The lowest band of a two-dimensional electron in a reversing magnetic field

H = −∂²/∂x² + (−i∂/∂y − A(x))² + V(x) acts in the continuum plane. The field B = A′ is −1 for x < 0, −2 for 0 < x < 0.5, −2 for 0.5 < x < 1 and 1 for x > 1, and A(0) = 0. V is 0.5 for 0 < x < 0.5, and otherwise 0. Enclose E, the bottom of the spectrum.

Bounds are rounded outwards (lower ones down, upper ones up), and the least values of G and the parabolas' minima are rounded down. Gaps come from the printed numbers.

Here A = −x, −2x, −2x and x − 3 in turn. For ψ = e^(iky)f(x), the potential for f is (A − k)² + V, with lowest level E(k). The commutator of the two velocities gives H ≥ −B + V ≥ −1. Dropping the field altogether gives 0.

From above, take f = 4 + 3x − x² on −1 < x < 4, and 0 elsewhere.
x | ∫f² | ∫f′² | ∫Af² | ∫A²f²
−1 to 0 | 181/30 | 49/3 | 97/60 | 71/105
0 to 0.5 | 2629/240 | 19/6 | −5723/960 | 13889/3360
0.5 to 1 | 3859/240 | 7/6 | −7831/320 | 129599/3360
1 to 4 | 711/10 | 21 | −1413/20 | 3501/35
The best k is ⟨A⟩ ≈ −0.9549, with energy 0.4000 + 1.3767 − 0.9118 + 0.0526 (the last from V), so E ≤ 0.918.

At k = −1, for any continuous F, expanding ∫(f′ + Ff)² ≥ 0 bounds E(k) by the least of G = F′ − F² + (A + 1)² + V.
x | F | G | least
below 0 | −1.1 + 0.9x | 0.69 − 0.02x + 0.19x² | 0.690
0 to 0.25 | −1.1 + 0.76x | 1.05 − 2.328x + 3.4224x² | 0.681
0.25 to 0.5 | −1.11 + 0.8x | 1.0679 − 2.224x + 3.36x² | 0.699
0.5 to 0.75 | −1.31 + 1.2x | 0.4839 − 0.856x + 2.56x² | 0.695
0.75 to 1 | −0.86 + 0.6x | 0.8604 − 2.968x + 3.64x² | 0.681
1 to 1.25 | −0.42 + 0.16x | 3.9836 − 3.8656x + 0.9744x² | 0.674
1.25 to 1.5 | −0.77 + 0.44x | 3.8471 − 3.3224x + 0.8064x² | 0.677
1.5 to 1.75 | −1.01 + 0.6x | 3.5799 − 2.788x + 0.64x² | 0.660
1.75 to 2 | −1.22 + 0.72x | 3.2316 − 2.2432x + 0.4816x² | 0.671
2 to 2.25 | −1.38 + 0.8x | 2.8956 − 1.792x + 0.36x² | 0.686
2.25 to 2.5 | −1.38 + 0.8x | 2.8956 − 1.792x + 0.36x² | 0.665
2.5 to 2.75 | −1.38 + 0.8x | 2.8956 − 1.792x + 0.36x² | 0.665
2.75 to 3 | −1.38 + 0.8x | 2.8956 − 1.792x + 0.36x² | 0.690
above 3 | −1.68 + 0.9x | 2.0776 − 0.976x + 0.19x² | 0.859
So E(−1) ≥ 0.660, against an uncertified estimate of 0.796.

Outside −4.5 ≤ k ≤ 2.5, |A − k| ≥ 2.5 for 0 ≤ x ≤ 1. Any zero of A − k then has 2.5 magnetic lengths of uniform field on each side. Cut out with Neumann ends, that oscillator starts above 0.98|B|, and the potential is higher everywhere else, so E(k) ≥ 0.98. In between, E(k) − k² is a minimum of functions linear in k, so it's concave and lies above its chords. Fine step potentials bound E(k) at each node:
k | E(k) ≥ | parabola below E back to the last node (rounded) | its minimum
−4.5 | 10.275 | – | –
−1.7 | 1.056 | k² + 2.9075k + 3.1088 | 1.056 at −1.7
−1.2 | 0.809 | k² + 2.4060k + 2.2562 | 0.808 at −1.20
−1.07 | 0.796 | k² + 2.1700k + 1.9730 | 0.795 at −1.09
−1 | 0.796 | k² + 2.0700k + 1.8660 | 0.794 at −1.035
−0.9 | 0.803 | k² + 1.9700k + 1.7660 | 0.795 at −0.99
−0.6 | 0.860 | k² + 1.6900k + 1.5140 | 0.799 at −0.85
0 | 0.975 | k² + 0.7917k + 0.9750 | 0.818 at −0.40
0.6 | 0.998 | k² − 0.5617k + 0.9750 | 0.896 at 0.28
1.2 | 0.999 | k² − 1.7983k + 1.7170 | 0.908 at 0.90
1.8 | 0.999 | k² − 3.0000k + 3.1590 | 0.909 at 1.50
2.5 | 0.999 | k² − 4.3000k + 5.4990 | 0.876 at 2.15
The weakest stretch, −1.07 to −1, gives E ≥ 0.794.

Finite elements at k = −1.035 give E ≤ 0.79579. Adding nodes where the bound is weakest, with each E(k) bounded to five places:
nodes | weakest k | lower | gap/max abs(B) | seconds
2 | −0.34 | −7.1 | 3.9 | 0.9
4 | −1.22 | −0.6 | 0.70 | 2
7 | −0.59 | 0.62 | 0.088 | 2
11 | −1.07 | 0.7917 | 0.0020 | 4
14 | −1.02 | 0.79567 | 6.0e-5 | 5
With 14 nodes, the parabolas stay above the unrounded upper bound outside [−1.07, −1], so any minimizing k lies there.

At k = −1.035, ⟨x⟩ ≈ 1.61, ⟨(A − k)²⟩ ≈ 0.397 and E″ ≈ 0.93, and the regions hold 0.0296, 0.0706, 0.1381 and 0.7617 of the state (uncertified). The band dips at least 0.204 below the bulk Landau level 1.